Choosing operators to bound an ionization energy: 6 electrons in 5 orbitals of N-methylformamide with its C1–N–C3–O dihedral at 0°

N-methylformamide (C₂H₅NO, SMILES CNC=O, with its heavy atoms numbered from the left), turned about its N–C3 bond so that the dihedral C1–N–C3–O is 0° (from 180°). Bond lengths in Å: N–C3 1.34; N–H8 1.01. We keep 6 electrons in 5 delocalized RHF/6-31G* orbitals, named by their main parts, and freeze the other 26. Filled in the mean field: 1 = σ(N–C3) + σ(N–H8), 2 = σ(N–C3) − σ(N–H8), 3 = p(N). Empty: 4 = σ*(N–H8), 5 = σ*(N–C3).

Let a_p and b_p remove an up and a down electron from orbital p, and E_pq = a_p†a_q + b_p†b_q. Then H = Σ h_pq E_pq + ½ Σ (pq|rs) (E_pq E_rs − δ_qr E_ps) is defined by these rounded integrals, with h_pq = h_qp and (pq|rs) = (qp|rs) = (rs|pq). Any others are set to zero. That can drop small repulsion integrals, apart from their mean field, which we add to h. With that and the rounding, this H is only a model of the active space. Energies are in millihartree.
h11 = −3962, h22 = −3467, h33 = −3186, h44 = −2464, h55 = −2405, h12 = −35, h14 = −401, h15 = −305, h24 = 355, h25 = −307, h45 = 21
(11|11) = 720, (11|22) = 605, (11|33) = 580, (11|44) = 555, (11|55) = 627, (22|22) = 626, (22|33) = 528, (22|44) = 586, (22|55) = 542, (33|33) = 598, (33|44) = 485, (33|55) = 532, (44|44) = 639, (44|55) = 458, (55|55) = 668
(12|12) = 143, (13|13) = 81, (14|14) = 82, (15|15) = 90, (23|23) = 26, (24|24) = 112, (25|25) = 89, (34|34) = 25, (35|35) = 23, (45|45) = 44
(11|12) = 44, (11|14) = 100, (11|15) = 66, (11|24) = −81, (11|25) = 40, (11|45) = 29, (22|12) = −40, (22|14) = 52, (22|15) = 51, (22|24) = −40, (22|25) = 60, (22|45) = −33, (33|12) = 15, (33|14) = 91, (33|15) = 69, (33|24) = −90, (33|25) = 78, (33|45) = −2, (44|12) = −99, (44|14) = 53, (44|15) = 72, (44|24) = 16, (44|25) = 46, (44|45) = −50, (55|12) = 105, (55|14) = 56, (55|15) = 17, (55|24) = −104, (55|25) = 30, (55|45) = 38
(12|14) = −13, (12|15) = −19, (12|24) = −44, (12|25) = −16, (12|45) = 50, (13|34) = 30, (13|35) = 18, (14|15) = 40, (14|24) = −64, (14|25) = 43, (14|45) = 10, (15|25) = 66, (15|45) = −19, (23|34) = −12, (23|35) = 6, (24|25) = −39, (24|45) = −20, (25|45) = −32, (34|35) = 8

Let E₁ be the lowest energy of this finite-basis H for 6 electrons with total spin 0 (sector 1), and E₂ that for 5 electrons with total spin 1/2 (sector 2), in the same orbitals. To bound E₂ − E₁ we need both energies from both sides. ⟨H⟩ is linear in the moments γ_pq = ⟨E_pq⟩ and Γ(pq|rs) = ⟨E_pq E_rs⟩ − δ_qr γ_ps, the spin-free one- and two-electron reduced density matrices (RDMs). As H is real, we can take the state to be real, with γ_pq = γ_qp and Γ(pq|rs) = Γ(rs|pq) = Γ(qp|sr). Minimizing ⟨H⟩ over all values of the moments that meet a chosen set of necessary conditions is a semidefinite program, and gives a lower bound (the variational 2-RDM method, or bootstrap).

Our operators are the excitations E_pq, the triplet excitations M_pq = √6 b_p†a_q, the singlet pairs S_pq = b_q a_p + b_p a_q, the triplet pairs T_pq = √6 a_q a_p, the hole pairs S† and T†, and c_p = √2 a_p and c†. The square roots only clear fractions. Averaging a state over all directions of its spin leaves γ and Γ unchanged, so we always do so, for trial states too. Then γ and Γ determine the averages of our operators' products. Normal ordering gives
⟨S_pq†S_rs⟩ = Γ(pr|qs) + Γ(ps|qr)
⟨T_pq†T_rs⟩ = Γ(pr|qs) − Γ(ps|qr)
For holes, add 2δ_pq w_rs + 2δ_rs w_pq − δ_ps w_rq − δ_rq w_ps to each Γ(pq|rs), where w = δ − γ.

The N-representability conditions that we impose are:
- Sum rules, two for the number of electrons and one for the total spin: in sector 1, Σ γ_pp = 6, Σ_r Γ(pq|rr) = 5γ_pq and Σ_r Γ(pr|rq) = −γ_pq, and in sector 2, Σ γ_pp = 5, Σ_r Γ(pq|rr) = 4γ_pq and Σ Γ(pq|qp) = −4.
- Box bounds: 0 ≤ γ_pp ≤ 2, 0 ≤ Γ(pp|qq) ≤ 4, and any other γ is within ±1 and Γ within ±2.
- ⟨A†A⟩ ≥ 0 for each single operator A above.
- The square O†O has ⟨O†O⟩ ≥ 0 for every real combination O of the operators in a chosen basis, so that their moment matrix ⟨A†B⟩ is positive semidefinite. It has a block for each type of operator, and the constant 1 counts as type E. Complete blocks give the P (S, T), Q (S†, T†) and G (E, M) conditions.

This H is small enough to diagonalize, so we do that first. To make a trial state for each sector, we take the main kets of its exact lowest state, and optimize and round their amplitudes. Each trial state, which we don't normalize, gives an upper bound. In its kets, pq creates the singlet pair a_p†b_q† + a_q†b_p†, pp creates a_p†b_p†, and a lone p creates a_p†.
ψ₁ = 500|11 22 33⟩ − 31|11 33 44⟩ − 20|11 33 55⟩ − 16|12 33 44⟩ − 16|22 33 44⟩ − 16|22 33 55⟩ + 14|12 33 55⟩ + 10|11 33 45⟩ − 9|14 25 33⟩ − 7|11 22 44⟩ − 7|22 33 45⟩ − 5|11 22 55⟩ + 3|33 44 55⟩ − 2|11 22 45⟩ − 2|15 24 33⟩
Its energy is U₁ ≈ −12963.644, and its correlation energy, counted from its first ket, is 30. The orbitals hold 1.99, 1.98, 2.00, 0.02 and 0.01 electrons.

ψ₂ = 200|11 22 3⟩ − 12|11 24 3⟩ + 10|11 25 3⟩ − 10|11 44 3⟩ − 7|11 55 3⟩ + 7|14 22 3⟩ − 6|22 55 3⟩ − 5|12 44 3⟩ + 5|12 55 3⟩ − 5|13 22 4⟩ + 5|15 22 3⟩ − 5|22 44 3⟩ + 3|11 23 4⟩ + 3|11 45 3⟩ − 3|14 25 3⟩ − 2|13 22 5⟩ − 2|22 45 3⟩ − |14 55 3⟩ − |15 24 3⟩ − |15 44 3⟩ − |25 44 3⟩
Its energy is U₂ ≈ −12509.878, and its correlation energy, counted from the determinant of its most occupied natural orbitals, is 27. The orbitals hold 1.99, 1.97, 1.00, 0.02 and 0.01 electrons, each rounded separately. We also solve each sector with complete blocks beforehand, and use those bounds and the exact energies to decide when to stop.

Each sector's gap is its U minus its lower bound, a gain is a rise of that bound, and the window on E₂ − E₁ is the sum of the two gaps. We use one basis for both sectors. We start from 51 operators, and add 4 by a quick search in sector 1 that, after each solve, takes the candidate with the highest estimated gain per operator. That gives this basis:
Complete blocks: E, M
Block S†: S22†, S33†, S44†, S55†
The bounds are then −12968.13 and −12524.80.

At each step we look for single operators or groups of up to three that would rule out either sector's minimizer, and shortlist them by cheap estimates that use the trial states. We try each candidate by solving both sectors again, and keep the one that narrows the window most per operator. Those that we show or work through are picked afterwards: the winner, the best for each sector alone, and a sample that favours the better ones. We give each with the lowest eigenvalue that its block would have at each sector's minimizer. It can gain only where that is negative. Choices are made before rounding, and ties or very near ties are broken arbitrarily. Gains, losses and computed bounds follow from the rounded gaps, so a very small gain or loss shows as zero. Moments, matrix entries, weights and other diagnostics are each rounded from unrounded values, so they can disagree in the last digits, or show as zero when small. Numbers are computed in floating point unless they are called proved. Proved bounds are rounded outwards, and their differences come from the printed numbers. By the minimizer we mean the optimal moments, taken near their analytic centre if they aren't unique.

The dual solution is a certificate: it writes ⟨H⟩ as the bound plus nonnegative terms, such as weighted squares. A term's slack is its value in ψ, so the slacks add up to the gap and show where the bound, or ψ, falls short. In a tight certificate, an operator's square can therefore have a large weight only if the operator nearly annihilates ψ. A certificate's split into squares isn't unique, so squares that we quote in different places can come from different splits.

Step 1. The gaps are 4.49 and 14.92. We try 15 candidates, and show 9.
The minimizer in sector 1 has γ55 = 0.0135 (0.0108 in ψ₁) and γ44 = 0.0189 (0.0164 in ψ₁). For A = T14†, B = T15† and C = T25†,
⟨A†A⟩ = 6 − 3γ11 − 3γ44 + Γ(11|44) − Γ(14|41) = 0
⟨A†B⟩ = −3γ45 + Γ(11|45) − Γ(14|51) = −0.0070, ⟨B†B⟩ = 6 − 3γ11 − 3γ55 + Γ(11|55) − Γ(15|51) = 0.007
⟨A†C⟩ = Γ(12|45) − Γ(15|42) = 0.006, ⟨B†C⟩ = −3γ12 + Γ(12|55) − Γ(15|52) = −0.016, ⟨C†C⟩ = 6 − 3γ22 − 3γ55 + Γ(22|55) − Γ(25|52) = 0.03
So O = A + B + 0.3C has ⟨O†O⟩ = −0.010, against 0.0054 in ψ₁.
add | eigenvalue in sector 1 | in sector 2 | gain in sector 1 | in sector 2
S11† | −0.036 | −0.29 | 2.14 | 8.23
S14† | −0.0035 | −0.0077 | 0.03 | 0.38
S15† | −0.0016 | −0.0039 | 0.04 | 0.15
S24† | −0.0011 | −0.00015 | 0.04 | 0.00
S25† | −0.00016 | −0.000091 | 0.01 | 0.00
S45† | −0.0065 | −0.0010 | 0.56 | 0.05
T14, T24 | 0.0066 | −0.010 | 0.00 | 0.65
T14†, T15†, T25† | −0.0051 | 0.017 | 0.27 | 0.00
T14†, T24† | −0.0033 | 0.020 | 0.19 | 0.00
We keep S11†, which puts a singlet pair into σ(N–C3) + σ(N–H8). Since S11† puts an electron into the nearly full σ(N–C3) + σ(N–H8), it nearly annihilates ψ₂, and its square averages to only 0.0069 there. The new certificate in sector 2 has S11† in the square of S22† + 0.85 S11† + 0.67 S33† + 0.11 S44† + …, with weight 32, and its cross terms with S11† supply 74 of the coefficient 81 of Γ(13|13) in ⟨H⟩.

Step 2. The gaps are 2.347 and 6.69. We try 14 candidates, and show 10.
Sector 1. Slack in each block or other part of the certificate, leaving out any that rounds to zero: E 1.35, M 0.78, S† 0.22.
Sector 1. Terms with most slack, taking at most one from each block: the square of E12 + 0.64 E55 − 0.48 E44 + 0.29 E45 + … with weight 307 has 0.6; the square of M25 + 0.94 M14 − 0.57 M11 − 0.44 M24 + … with weight 41 has 0.23.
The minimizer in sector 1 has Γ(34|35) = −0.033 (−0.008 in ψ₁; coefficient 16 in ⟨H⟩, counting every term with this moment) and Γ(23|23) = 0.0041 (0.0022 in ψ₁; coefficient 26 in ⟨H⟩). For A = S33†, B = S22† and C = S45†,
⟨A†A⟩ = 4 − 4γ33 + 2Γ(33|33) = 0.0036
⟨A†B⟩ = 2Γ(23|23) = 0.0083, ⟨B†B⟩ = 4 − 4γ22 + 2Γ(22|22) = 0.031
⟨A†C⟩ = 2Γ(34|35) = −0.066, ⟨B†C⟩ = 2Γ(24|25) = 0.082, ⟨C†C⟩ = 2 − γ44 − γ55 + Γ(44|55) + Γ(45|54) = 1.98
So O = A − 0.4B + 0.05C has ⟨O†O⟩ = −0.0030, against 0.0020 in ψ₁.
add | eigenvalue 1 | eigenvalue 2 | gain 1 | gain 2
S33, S55 | 0.017 | −0.086 | 0.000 | 0.24
S12† | −0.0025 | −0.011 | 0.070 | 0.07
S12†, S45† | −0.0062 | −0.011 | 0.362 | 0.09
S15† | −0.000032 | −0.000085 | 0.001 | 0.00
S25† | −0.000072 | −0.00011 | 0.003 | 0.00
S45† | −0.0038 | −0.00080 | 0.094 | 0.04
T14, T24 | 0.0046 | −0.0040 | 0.000 | 0.09
T14, T24, T25 | −0.00067 | −0.0076 | 0.005 | 0.22
T14†, T15†, T25† | −0.0026 | 0.0064 | 0.120 | 0.00
T14†, T24†, T25† | −0.0018 | 0.010 | 0.062 | 0.00
We keep S12† and S45†.

Step 3. The gaps are 1.985 and 6.60. We try 12 candidates, and show 8.
The minimizer in sector 2 has Γ(35|35) = −0.049 (0.00 in ψ₂; coefficient 23 in ⟨H⟩), Γ(33|33) = 0.02 and Γ(55|55) = 0.007. For O = S55 + 0.9 S33,
⟨O†O⟩ = 2Γ(55|55) + 1.62Γ(33|33) + 3.6Γ(35|35) = 0.014 + 0.032 − 0.176 = −0.130, against 0.013 in ψ₂.
add | eigenvalue 1 | eigenvalue 2 | gain 1 | gain 2
S22, S33, S55 | 0.0072 | −0.077 | 0.000 | 0.28
S33, S44, S55 | 0.016 | −0.081 | 0.000 | 0.23
S33, S55 | 0.016 | −0.070 | 0.000 | 0.20
S14† | −0.0020 | −0.0012 | 0.069 | 0.03
S14†, S24† | −0.0033 | −0.0013 | 0.095 | 0.06
S23†, S34† | 0 | −0.0075 | 0.000 | 0.10
S25† | −0.00010 | −0.00027 | 0.004 | 0.02
T14†, T24†, T25† | −0.0021 | 0.0092 | 0.155 | 0.00
We keep S33 and S55. Since S55 takes an electron from the nearly empty σ*(N–C3), it nearly annihilates ψ₂, and its square averages to only 0.013 there. The new certificate in sector 2 has S55 in the square of S55 + 0.59 S33, with weight 4.4, and its cross terms with S55 supply 10 of the coefficient 23 of Γ(35|35) in ⟨H⟩.

Step 4. The gaps are 1.985 and 6.40. We try 20 candidates, and show 10.
Sector 2. Terms with most slack: the square of E13 + 0.67 E34 + 0.45 E35 + 0.15 E43 + … with weight 75 has 1.0; the square of M14 + 0.68 M15 − 0.56 M24 + 0.5 M25 + … with weight 81 has 0.9; the square of S22† + 0.86 S11† + 0.84 S33† + 0.26 S12† + … with weight 31 has 0.41.
The minimizer in sector 2 has Γ(34|34) = −0.020 (0.000 in ψ₂; coefficient 25 in ⟨H⟩), Γ(35|35) = −0.012 (0.000 in ψ₂; coefficient 23 in ⟨H⟩), Γ(33|33) = 0.021, Γ(44|44) = 0.012, Γ(45|45) = 0.002 and Γ(55|55) = 0.007. For O = S33 + S44 + 0.7 S55,
⟨O†O⟩ = 2Γ(33|33) + 2Γ(44|44) + 0.98Γ(55|55) + 4Γ(34|34) + 2.8Γ(35|35) + 2.8Γ(45|45) = 0.042 + 0.024 + 0.007 − 0.080 − 0.034 + 0.006 = −0.035, against 0.031 in ψ₂.
add | eigenvalue 1 | eigenvalue 2 | gain 1 | gain 2
S11, S22 | 0.0018 | −0.017 | 0.000 | 0.32
S11, S22, S44 | −0.013 | −0.045 | 0.127 | 0.75
S15 | 0.0061 | −0.0028 | 0.000 | 0.03
S24 | 0.0062 | −0.0037 | 0.000 | 0.03
S44 | 0.016 | −0.014 | 0.000 | 0.03
S13†, S34†, S35† | −0.00015 | −0.010 | 0.004 | 0.27
S14† | −0.0020 | −0.00079 | 0.069 | 0.02
S15† | −0.00012 | −0.00033 | 0.004 | 0.01
S24† | −0.0012 | −0.0018 | 0.029 | 0.06
T14†, T15†, T25† | −0.0021 | 0.0082 | 0.120 | 0.00
We keep S11, S22 and S44. The new certificate in sector 2 has S11 in the square of S55 + 0.62 S44 + 0.09 S33 + 0.07 S11 + …, with weight 36.

Step 5. The gaps are 1.858 and 5.65. We try 18 candidates, and show 10.
Sector 2. The off-diagonal moments that lower the minimizer's energy most, relative to ψ₂, are Γ(13|34) = −0.13 (−0.08 in ψ₂; coefficient 60 in ⟨H⟩), Γ(14|14) = −0.080 (−0.049 in ψ₂; coefficient 82 in ⟨H⟩), Γ(24|24) = −0.117 (−0.098 in ψ₂; coefficient 112 in ⟨H⟩) and Γ(25|25) = −0.092 (−0.069 in ψ₂; coefficient 89 in ⟨H⟩).
The minimizer in sector 2 has Γ(22|45) = 0.0046 (0.0018 in ψ₂; coefficient −66 in ⟨H⟩) and Γ(22|44) = 0.0225 (0.0257 in ψ₂). For A = T24, B = T25 and C = T14,
⟨A†A⟩ = Γ(22|44) − Γ(24|42) = 0.021
⟨A†B⟩ = Γ(22|45) − Γ(24|52) = 0.0181, ⟨B†B⟩ = Γ(22|55) − Γ(25|52) = 0.012
⟨A†C⟩ = Γ(12|44) − Γ(14|42) = 0.032, ⟨B†C⟩ = Γ(12|45) − Γ(15|42) = 0.015, ⟨C†C⟩ = Γ(11|44) − Γ(14|41) = 0.039
So O = A − 0.6B − 0.5C has ⟨O†O⟩ = −0.010, against 0.0035 in ψ₂.
add | eigenvalue 1 | eigenvalue 2 | gain 1 | gain 2
S12 | −0.00037 | −0.0033 | 0.006 | 0.04
S12, S45 | −0.0025 | −0.015 | 0.125 | 0.09
S15 | −0.000005 | −0.00012 | 0.000 | 0.01
S13†, S23†, S34† | −0.00018 | −0.0064 | 0.005 | 0.11
S13†, S34†, S35† | −0.00015 | −0.0056 | 0.004 | 0.17
S14† | −0.0029 | −0.00024 | 0.082 | 0.01
T14, T15, T24 | 0.0024 | −0.0042 | 0.000 | 0.12
T14, T24, T25 | −0.0011 | −0.0057 | 0.017 | 0.20
T14†, T15†, T25† | −0.0030 | 0.0017 | 0.186 | 0.00
T14†, T24†, T25† | −0.0031 | 0.0037 | 0.299 | 0.00
We keep S12 and S45. To see why S55 and S12 go together, note that S55|12 33 55⟩ = −2 S12|11 22 33⟩. These kets have amplitudes 14 and 500 in ψ₁, so they cancel in S55 + 0.056 S12. Its square averages to 0.011 in ψ₁, against 0.017 for S55 alone. The new certificate in sector 1 has S12 in the square of S55 + 0.79 S45 − 0.36 S44 + 0.09 S12 + …, with weight 53.

Step 6. The gaps are 1.733 and 5.56. We try 15 candidates, and show 6.
Sector 2. Slack by part: E 2.7, M 2.6, S 0.2, S† 0.1.
The minimizer in sector 1 has Γ(13|43) = −0.0016 (0.0000 in ψ₁; coefficient 60 in ⟨H⟩) and Γ(23|43) = 0.0015 (0.0000 in ψ₁; coefficient −24 in ⟨H⟩). For A = S14†, B = S33†, C = S24† and D = S25†,
⟨A†A⟩ = 2 − γ11 − γ44 + Γ(11|44) + Γ(14|41) = 0.0028
⟨A†B⟩ = 2Γ(13|43) = −0.0032, ⟨B†B⟩ = 4 − 4γ33 + 2Γ(33|33) = 0.0031
⟨A†C⟩ = −γ12 + Γ(12|44) + Γ(14|42) = 0.0020, ⟨B†C⟩ = 2Γ(23|43) = 0.0030, ⟨C†C⟩ = 2 − γ22 − γ44 + Γ(22|44) + Γ(24|42) = 0.006
⟨A†D⟩ = Γ(12|45) + Γ(15|42) = −0.0034, ⟨B†D⟩ = 2Γ(23|53) = −0.0009, ⟨C†D⟩ = −γ45 + Γ(22|45) + Γ(24|52) = 0.0039, ⟨D†D⟩ = 2 − γ22 − γ55 + Γ(22|55) + Γ(25|52) = 0.009
So O = A + 0.9B − 0.8C + 0.6D has ⟨O†O⟩ = −0.010, against 0.0049 in ψ₁.
add | eigenvalue 1 | eigenvalue 2 | gain 1 | gain 2
S14, S15, S24 | −0.0015 | −0.0035 | 0.030 | 0.54
S14†, S24† | −0.0041 | −0.0021 | 0.131 | 0.05
S14†, S24†, S25† | −0.0055 | −0.0042 | 0.168 | 0.09
S15† | −0.00018 | −0.00012 | 0.009 | 0.00
S25† | −0.00022 | −0.00084 | 0.004 | 0.04
T14†, T24†, T25† | −0.0027 | 0.0024 | 0.271 | 0.00
We keep S14, S15 and S24.

Step 7. The gaps are 1.703 and 5.02. We try 13 candidates, and show 9.
The minimizer in sector 1 has γ44 = 0.0175 (0.0164 in ψ₁) and Γ(11|44) = 0.0198 (0.0227 in ψ₁). For A = T14†, B = T24† and C = T25†,
⟨A†A⟩ = 6 − 3γ11 − 3γ44 + Γ(11|44) − Γ(14|41) = 0.0076
⟨A†B⟩ = −3γ12 + Γ(12|44) − Γ(14|42) = 0.0123, ⟨B†B⟩ = 6 − 3γ22 − 3γ44 + Γ(22|44) − Γ(24|42) = 0.0177
⟨A†C⟩ = Γ(12|45) − Γ(15|42) = 0.0053, ⟨B†C⟩ = −3γ45 + Γ(22|45) − Γ(24|52) = 0.0186, ⟨C†C⟩ = 6 − 3γ22 − 3γ55 + Γ(22|55) − Γ(25|52) = 0.026
So O = A − B + 0.5C has ⟨O†O⟩ = −0.0061, against 0.0012 in ψ₁.
add | eigenvalue 1 | eigenvalue 2 | gain 1 | gain 2
S25 | −0.0020 | −0.0035 | 0.178 | 0.28
S13†, S34†, S35† | −0.00033 | −0.0036 | 0.017 | 0.05
S14†, S24† | −0.0040 | −0.00071 | 0.137 | 0.03
S14†, S24†, S25† | −0.0053 | −0.0025 | 0.174 | 0.07
S25† | −0.00025 | −0.00051 | 0.007 | 0.02
T14, T15, T25 | −0.00032 | −0.0030 | 0.002 | 0.10
T14, T24, T25 | −0.0011 | −0.0034 | 0.018 | 0.10
T14†, T15†, T25† | −0.0028 | −0.00014 | 0.214 | 0.00
T14†, T24†, T25† | −0.0026 | 0.0002 | 0.273 | 0.00
We keep S25, which takes a singlet pair from σ(N–C3) − σ(N–H8) and σ*(N–C3).

With 14 operators added, the gaps are 1.525 and 4.74. We stop here, because little is left to gain in this way. Complete blocks would leave 0.873 and 4.31. This is what each of the earlier choices is now worth:
operators | loss in sector 1 if removed | in sector 2
S11† | 1.161 | 5.71
S12†, S45† | 0.123 | 0.11
S33, S55 | 0.379 | 1.08
S11, S22, S44 | 0.396 | 1.20
S12, S45 | 0.059 | 0.25
S14, S15, S24 | 0.206 | 0.81

The sum-of-squares certificate for the conditions that we chose, rounded to rational numbers and verified in exact arithmetic, proves E₁ ≥ −12965.169. These are some of its main squares:
weight | operator | slack
342 | E15 + 0.64 E25 + 0.24 E14 − 0.15 + … | 0.05
334 | E24 − 0.42 E14 + 0.09 E45 + 0.1 + … | 0.11
286 | E12 + 0.59 E45 − 0.57 E44 + 0.56 E55 + … | 0.36
68 | M24 − 0.79 M14 − 0.47 M44 − 0.38 M25 + … | 0.08

The sum-of-squares certificate for the conditions that we chose, rounded to rational numbers and verified in exact arithmetic, proves E₂ ≥ −12514.62. These are some of its main squares:
weight | operator | slack
331 | E15 + 0.58 E25 + 0.13 E14 + 0.11 + … | 0.17
306 | E12 + 0.6 E45 + 0.56 E55 − 0.51 E44 + … | 0.59
109 | M14 − 0.73 M24 + 0.5 M15 + 0.33 M25 + … | 0.78
92 | S14 − 0.89 S24 + 0.65 S15 + 0.42 S25 + … | 0.47

With the trial states, we have proved −12965.17 ≤ E₁ ≤ −12963.64 and −12514.62 ≤ E₂ ≤ −12509.87, and so 449.02 ≤ E₂ − E₁ ≤ 455.30. In particular, sector 1 is the lower. This holds for this rounded H, and is not a bound for the real molecule. Our earlier diagonalization gave E₂ − E₁ ≈ 453.27.